Choosing moments to bound the energy of a ring of 14 sites in the Hubbard model

The 14 sites have one orbital each, and the 14 bonds are 1–2–…–14 and 1–14. The Hamiltonian is H = −t Σ hᵢⱼ + U Σ nᵢ↑nᵢ↓, where hᵢⱼ = Σσ (c†ᵢσ cⱼσ + h.c.) hops along a bond. Here t = 1 and U = 4, so energies are in units of t.

E₀ is the lowest energy of this finite lattice model with seven electrons. Which of 11 families of constraints raise a lower bound on it most cheaply?

Bounds are rounded outwards (lower ones down, upper ones up), and in the table of candidates, shares between 1.5% and 2% are rounded down. Unless stated otherwise, gaps and percentages come from the printed numbers.

The one-electron levels are ±2, ±1.8019 (twice), ±1.2470 (twice) and ±0.4450 (twice), so seven free electrons leave an open shell, with one in the two orbitals at −1.2470, at a total of −12.45. With the interaction, the best determinant found gives E₀ ≤ −9.45425, and a Lanczos vector of spin 1/2 over 364,364 determinants gives E₀ ≤ −10.52123. Their difference, 1.06698, serves as the correlation energy.

A ground state chosen with total Sᶻ = ½ makes the matrix ⟨A†B⟩ positive semidefinite for A, B in any list of operators, and has ⟨A†(Σnᵢ − 7)⟩ = ⟨A†(Sᶻ − ½)⟩ = 0, so the least ⟨H⟩ under these conditions is a lower bound. The first list has 1, cᵢσ, nᵢ, nᵢ↑nᵢ↓, cᵢ↑cᵢ↓, the spins Sᵢ and their adjoints. Operators that lead to an impossible sector are set to annihilate the state. Averaging over the 28 permutations of the sites that preserve H leaves 73 unknown moments, and the bound is −12.45474, which up to rounding is no better than dropping the interaction.

At site 1 the equations of motion are
  [c₁↑, H] = −c₂↑ − c₁₄↑ + 4n₁↓c₁↑,
  [n₁↓c₁↑, H] = 4n₁↓c₁↑ − (n₁↓c₂↑ − S⁻₁c₂↓ + c†₂↓c₁↑c₁↓) − (n₁↓c₁₄↑ − S⁻₁c₁₄↓ + c†₁₄↓c₁↑c₁↓).
They suggest some of these 11 candidates, each taken together with adjoints, spin-rotated images and i ↔ j:
- Hubbard operators: nᵢ↓cᵢ↑ on the 14 sites
- bond hops: c†ᵢσ cⱼσ′ on the 14 bonds
- bond pairs: cᵢσ cⱼσ′ on the 14 bonds
- spin-dressed electrons: Sᶻᵢcⱼ↑ + S⁻ᵢcⱼ↓ on the 14 bonds
- pair-dressed holes: c†ⱼ↓cᵢ↑cᵢ↓ on the 14 bonds
- spin-3/2 operators: S⁺ᵢcⱼ↓ on the 14 bonds
- distant spin dressings: Sᶻᵢcₖ↑ + S⁻ᵢcₖ↓ on the 14 pairs i, k two bonds apart
- distant charge dressings: nᵢcₖ↑ on the 14 pairs i, k two bonds apart
- three-site density matrices: ρ ⪰ 0 on the 14 connected triples
- four-site density matrices: ρ ⪰ 0 on the 14 connected sets of four
- stationarity conditions: ⟨[H, A†B]⟩ = 0, true of any eigenstate, for A and B of the form cᵢ↑ or nᵢ↓cᵢ↑

Each round tries every candidate left. The table gives the share of the remaining gap that it closes, and in brackets the moments that it adds. Of those that close at least 2% and a third of the round's largest share, the best per added moment is kept. A row ends when its family is kept. We stop after six rounds. Figures for sets whose bounds aren't printed use unrounded values.

candidate | round 1 | round 2 | round 3 | round 4 | round 5 | round 6
Hubbard operators | 39% (28)
bond hops | 55% (109) | 35% (107) | 1.9% (102) | 14% (93)
bond pairs | 0% (48) | 0% (46) | 0% (44) | 0.1% (39) | <0.1% (39) | 0% (39)
spin-dressed electrons | 0% (69) | 57% (89)
pair-dressed holes | 26% (65) | 1% (87) | 2% (133) | 5% (118) | 3% (118) | 5% (162)
spin-3/2 operators | 0% (108) | <0.1% (128) | 5% (163) | 1% (152) | 0.1% (152) | 1% (192)
distant spin dressings | 0% (69) | 8% (89) | 15% (141) | 19% (134) | 12% (131)
distant charge dressings | 0% (68) | 0.5% (88) | 1% (139) | 6% (130) | 2% (128) | 4% (172)
three-site density matrices | 52% (104) | 42% (96) | 22% (81)
four-site density matrices | 65% (1232) | 51% (1220) | 30% (1191) | 10% (1110) | 24% (1093) | 28% (1073)
stationarity conditions | 0% (14) | 0% (14) | 0% (14) | 1% (12) | 0.4% (12) | 1% (12)

round | added | moments | largest block | seconds for the kept set | E₀ ≥ | gap/correlation energy
1 | Hubbard operators | 101 | 12 | 0.1 | −11.70928 | 111%
2 | spin-dressed electrons | 190 | 15 | 0.2 | −11.03416 | 48%
3 | three-site density matrices | 271 | 15 | 0.3 | −10.92205 | 38%
4 | bond hops | 364 | 26 | 0.8 | −10.86793 | 32%
5 | distant spin dressings | 495 | 26 | 1.1 | −10.82704 | 29%
6 | four-site density matrices | 1568 | 36 | 18 | −10.73991 | 20%

The spin-dressed electrons work together with the Hubbard operators: they raise the bound by under 0.001 in round 1, but by 0.67512 in round 2. Once the spin-dressed electrons are in, the gain from three-site density matrices falls from 0.497 to 0.11211. Leaving one family out of the final set multiplies its gap by 1.21 (Hubbard operators), 1.23 (spin-dressed electrons), 1.00 (three-site density matrices), 1.26 (bond hops), 1.21 (distant spin dressings) and 1.40 (four-site density matrices).

Here are some uncertified moments of the optima found, beside the symmetry-averaged trial state's. Spin correlations are left out where the energy needn't fix them yet.

moment | round 1 | round 2 | round 6 | trial state
⟨n₁↑n₁↓⟩ | 0.003 | 0.011 | 0.015 | 0.018
⟨h₁₂⟩ | 0.849 | 0.833 | 0.828 | 0.823
⟨S₁·S₂⟩ | – | −0.058 | −0.074 | −0.078

The mean occupations per one-electron orbital, each rounded on its own, are:

level | round 1 | round 2 | round 6 | trial state
−2.0000 | 1.774 | 1.867 | 1.852 | 1.841
−1.8019 | 1.674 | 1.741 | 1.804 | 1.821
−1.2470 | 0.920 | 0.691 | 0.623 | 0.568
−0.4450 | 0.019 | 0.074 | 0.050 | 0.083
0.4450 | 0.000 | 0.027 | 0.039 | 0.051
1.2470 | 0.000 | 0.016 | 0.034 | 0.031
1.8019 | 0.000 | 0.012 | 0.021 | 0.018
2.0000 | 0.000 | 0.010 | 0.005 | 0.015

With the multipliers checked in interval arithmetic, the families kept give −10.73991 ≤ E₀ ≤ −10.52123. For other values of U, here is the bracket with the first list and Hubbard operators, and the share of it that one more family closes.

U | −8 | −2 | 1 | 2 | 8 | 16
E₀ ≤ | −28.618 | −14.826 | −11.723 | −11.194 | −9.887 | −9.445
E₀ ≥ | −30.861 | −15.682 | −12.037 | −11.860 | −11.607 | −11.544
bond hops | 18% | 21% | 22% | 33% | 36% | 39%
bond pairs | 0% | 0% | 0% | 0% | 0% | 0%
spin-dressed electrons | 25% | 37% | 56% | 56% | 55% | 54%
pair-dressed holes | 18% | 7% | 4% | 2% | 0.2% | 0.1%
spin-3/2 operators | 1% | 0.1% | 0.1% | <0.1% | 0% | 0%
distant spin dressings | 1% | 1% | 8% | 9% | 7% | 7%
distant charge dressings | 3% | 2% | 2% | 1% | 0.4% | 0.3%
three-site density matrices | 78% | 36% | 19% | 30% | 51% | 56%
four-site density matrices | 88% | 54% | 35% | 43% | 56% | 60%
stationarity conditions | 0% | 0% | 0% | 0% | 0% | 0%